Charge transfer with three strictly correlated electrons on 7 sites of a triangular lattice

A finite lattice model has three electrons, at most two per site. Along two unit vectors at 60°, the sites are A (0,0), B (0,1), C (3,0), D (4,0), E (5,0), F (3,1), G (4,1):

  A     C D E
   B     F G

The screened pair energy 120 exp(−r/5)/r is rounded to w = 98, 49, 40, 27, 22, 16, 13, 10, 9 at squared distances r² = 1, 3, 4, 7, 9, 13, 16, 21, 25. A pair on one site has w = 150. For 0 ≤ x ≤ 0.6 the mean occupations are ρ = A x, B 0.15, C 0.05 + x, D 0.6 − x, E 1.5 − x, F 0.1 + x, G 0.6 − x. A plan is a mixture of configurations (lists of occupied sites) with these means, and V(x) is the least mean repulsion of any plan.

The pair energies are
    A   B   C   D   E   F   G
A 150  98  22  13   9  16  10
B     150  27  16  10  22  13
C         150  98  40  98  49
D             150  98  98  98
E                 150  49  98
F                     150  98
G                         150

Lower bounds. For a potential u on the sites, let c be the least of repulsion minus summed u over the 77 configurations. Averaging over a plan gives V(x) ≥ c + Σ u_i ρ_i(x), a line of slope u_A + u_C + u_F − u_D − u_E − u_G. Each u below is optimal at the stated x, and a configuration that attains c is in brackets.
1. At x = 0, u = (0, 2, 62, 178, 230, 80, 178) has c = 168 − 460 = −292 (AEE) and Σuρ = 570 − 444x, so V ≥ 278 − 444x.
2. At x = 0.6, u = (0, 6, 113, 104, 51, 116, 61) has c = 71 − 164 = −93 (ACE) and Σuρ = 193.65 + 13x, so V ≥ 100.65 + 13x.
3. Lines 1 and 2 cross at x ≈ 0.39, where u = (0, 4, 113, 171, 168, 125, 125) has c = 120 − 339 = −219 (ADE) and Σuρ = 448.35 − 226x, so V ≥ 229.35 − 226x.
4. Lines 1 and 3 cross at x ≈ 0.22, where u = (0, 4, 70, 177, 180, 125, 174) has c = 120 − 357 = −237 (ADE) and Σuρ = 497.2 − 336x, so V ≥ 260.2 − 336x.
5. Lines 2 and 3 cross at x ≈ 0.54, where u = (0, 6, 113, 160, 113, 116, 116) has c = 71 − 226 = −155 (ACE) and Σuρ = 353.25 − 160x, so V ≥ 198.25 − 160x.
6. Lines 1 and 4 cross at x ≈ 0.16, where u = (0, 4, 70, 177, 217, 88, 174) has c = 120 − 394 = −274 (ADE) and Σuρ = 549 − 410x, so V ≥ 275 − 410x.
7. Lines 3 and 4 cross at x ≈ 0.28, where u = (0, 4, 107, 171, 174, 125, 131) has c = 120 − 345 = −225 (ADE) and Σuρ = 460.65 − 244x, so V ≥ 235.65 − 244x.
8. Lines 3 and 5 cross at x ≈ 0.47, where u = (0, 6, 113, 160, 159, 116, 116) has c = 71 − 272 = −201 (ACE) and Σuρ = 422.25 − 206x, so V ≥ 221.25 − 206x.
9. Lines 2 and 5 cross at x ≈ 0.56, where u = (0, 6, 113, 153, 100, 116, 110) has c = 71 − 213 = −142 (ACE) and Σuρ = 325.95 − 134x, so V ≥ 183.95 − 134x.
10. Lines 1 and 6 cross at x ≈ 0.09, where u = (0, 4, 64, 177, 223, 82, 174) has c = 120 − 400 = −280 (ADE) and Σuρ = 557.1 − 428x, so V ≥ 277.1 − 428x.
11. Lines 4 and 7 cross at x ≈ 0.27, where u = (0, 4, 70, 171, 174, 125, 168) has c = 120 − 345 = −225 (ADE) and Σuρ = 481 − 318x, so V ≥ 256 − 318x.
12. Lines 3 and 8 cross at x ≈ 0.41, where u = (0, 4, 113, 162, 159, 116, 116) has c = 71 − 272 = −201 (ACE) and Σuρ = 423.15 − 208x, so V ≥ 222.15 − 208x.
13. Lines 1 and 10 cross at x ≈ 0.06, where u = (0, 2, 62, 177, 225, 80, 174) has c = 120 − 402 = −282 (ADE) and Σuρ = 559.5 − 434x, so V ≥ 277.5 − 434x.

Upper bounds. At both ends, and wherever the highest line changes, a plan attains it:
x = 0: 0.5 DEG + 0.15 BEE + 0.1 DEE + 0.1 EEF + 0.1 EEG + 0.05 CEE costs 0.5·294 + 0.15·170 + 0.1·346 + 0.1·248 + 0.1·346 + 0.05·230 = 278.
Lines 1 and 13, x = 0.5/10 = 0.05: 0.55 DEG + 0.15 BEE + 0.15 EEF + 0.1 CEE + 0.05 AEE costs 0.55·294 + 0.15·170 + 0.15·248 + 0.1·230 + 0.05·168 = 255.8.
Lines 13 and 10, x = 0.4/6 = 1/15: 0.5 DEG + 1/6 EEF + 0.15 BEE + 7/60 CEE + 1/30 ADE + 1/30 AEG costs 0.5·294 + (1/6)·248 + 0.15·170 + (7/60)·230 + (1/30)·120 + (1/30)·117 = 7457/30.
Lines 10 and 6, x = 2.1/18 = 7/60: 0.35 DEG + 13/60 EEF + 1/6 CEE + 2/15 BEG + 7/60 ADE + 1/60 BDE costs 0.35·294 + (13/60)·248 + (1/6)·230 + (2/15)·121 + (7/60)·120 + (1/60)·124 = 1363/6.
Lines 6 and 4, x = 14.8/74 = 0.2: 0.3 EEF + 0.25 CEG + 0.2 ADE + 0.1 BDE + 0.1 DEG + 0.05 BEG costs 0.3·248 + 0.25·187 + 0.2·120 + 0.1·124 + 0.1·294 + 0.05·121 = 193.
Lines 4 and 11, x = 4.2/18 = 7/30: 17/60 CEG + 4/15 EEF + 7/30 ADE + 1/12 BEG + 1/15 BDE + 1/15 DEF costs (17/60)·187 + (4/15)·248 + (7/30)·120 + (1/12)·121 + (1/15)·124 + (1/15)·245 = 181.8.
Lines 11 and 7, x = 20.35/74 = 0.275: 0.325 CEG + 0.225 EEF + 0.15 ADE + 0.15 BDE + 0.125 AEF + 0.025 DEF costs 0.325·187 + 0.225·248 + 0.15·120 + 0.15·124 + 0.125·74 + 0.025·245 = 168.55.
Lines 7 and 3, x = 6.3/18 = 0.35: 0.35 AEF + 0.25 CEG + 0.15 BDE + 0.15 CEE + 0.1 DEF costs 0.35·74 + 0.25·187 + 0.15·124 + 0.15·230 + 0.1·245 = 150.25.
Lines 3 and 12, x = 7.2/18 = 0.4: 0.35 AEF + 0.2 CEG + 0.15 BDE + 0.15 CEF + 0.1 CEE + 0.05 ADE costs 0.35·74 + 0.2·187 + 0.15·124 + 0.15·187 + 0.1·230 + 0.05·120 = 138.95.
Lines 12 and 8, x = 0.9/2 = 0.45: 0.35 AEF + 0.2 CEF + 0.15 BDE + 0.15 CEG + 0.1 ACE + 0.05 CEE costs 0.35·74 + 0.2·187 + 0.15·124 + 0.15·187 + 0.1·71 + 0.05·230 = 128.55.
Lines 8 and 5, x = 23/46 = 0.5: 0.35 AEF + 0.25 CEF + 0.15 ACE + 0.1 BDE + 0.1 CEG + 0.05 BCE costs 0.35·74 + 0.25·187 + 0.15·71 + 0.1·124 + 0.1·187 + 0.05·77 = 118.25.
Lines 5 and 9, x = 14.3/26 = 0.55: 0.35 AEF + 0.3 CEF + 0.2 ACE + 0.1 BCE + 0.05 BDG costs 0.35·74 + 0.3·187 + 0.2·71 + 0.1·77 + 0.05·127 = 110.25.
Lines 9 and 2, x = 83.3/147 = 17/30: 0.35 AEF + 17/60 CEF + 0.15 ACE + 0.15 BCE + 1/30 ACG + 1/30 ADF costs 0.35·74 + (17/60)·187 + 0.15·71 + 0.15·77 + (1/30)·81 + (1/30)·127 = 6481/60.
x = 0.6: 0.35 AEF + 0.25 CEF + 0.15 ACE + 0.15 BCE + 0.1 ACF costs 0.35·74 + 0.25·187 + 0.15·71 + 0.15·77 + 0.1·136 = 108.45.
Mixing neighbouring plans attains it in between, so V is exact throughout. Its greatest sag below its end-to-end chord is 31.74, and relative to that the largest gap was 113% with 2 lines, 20% with 3, 14% with 4, 8.2% with 5, 4.2% with 6 or 7, 1.9% with 8 to 10, 0.28% with 11 and 0.20% with 12.

At a kink two potentials are optimal, so their difference stops a combination of counts n from fluctuating:
x | slope | in every optimal plan
0.05 | −444 → −434 | 5n(E) + 4n(G) + n(D) = 10, and also n(DE) = 2
1/15 | −434 → −428 | n(BCF) − n(E) = −1
7/60 | −428 → −410 | n(CF) − n(E) = −1
0.2 | −410 → −336 | n(F) − n(E) = −1
7/30 | −336 → −318 | n(DEG) = 2
0.275 | −318 → −244 | n(C) − n(G) = 0
0.35 | −244 → −226 | n(C) − n(EG) = −1
0.4 | −226 → −208 | n(ABC) = 1
0.45 | −208 → −206 | n(B) − n(D) = 0
0.5 | −206 → −160 | n(E) = 1
0.55 | −160 → −134 | 13n(E) + 7n(D) + 6n(G) = 13, and also n(DE) = 1
17/30 | −134 → 13 | n(DEG) = 1
For any bias b between −134 and 13, V(x) − bx is least at x = 17/30.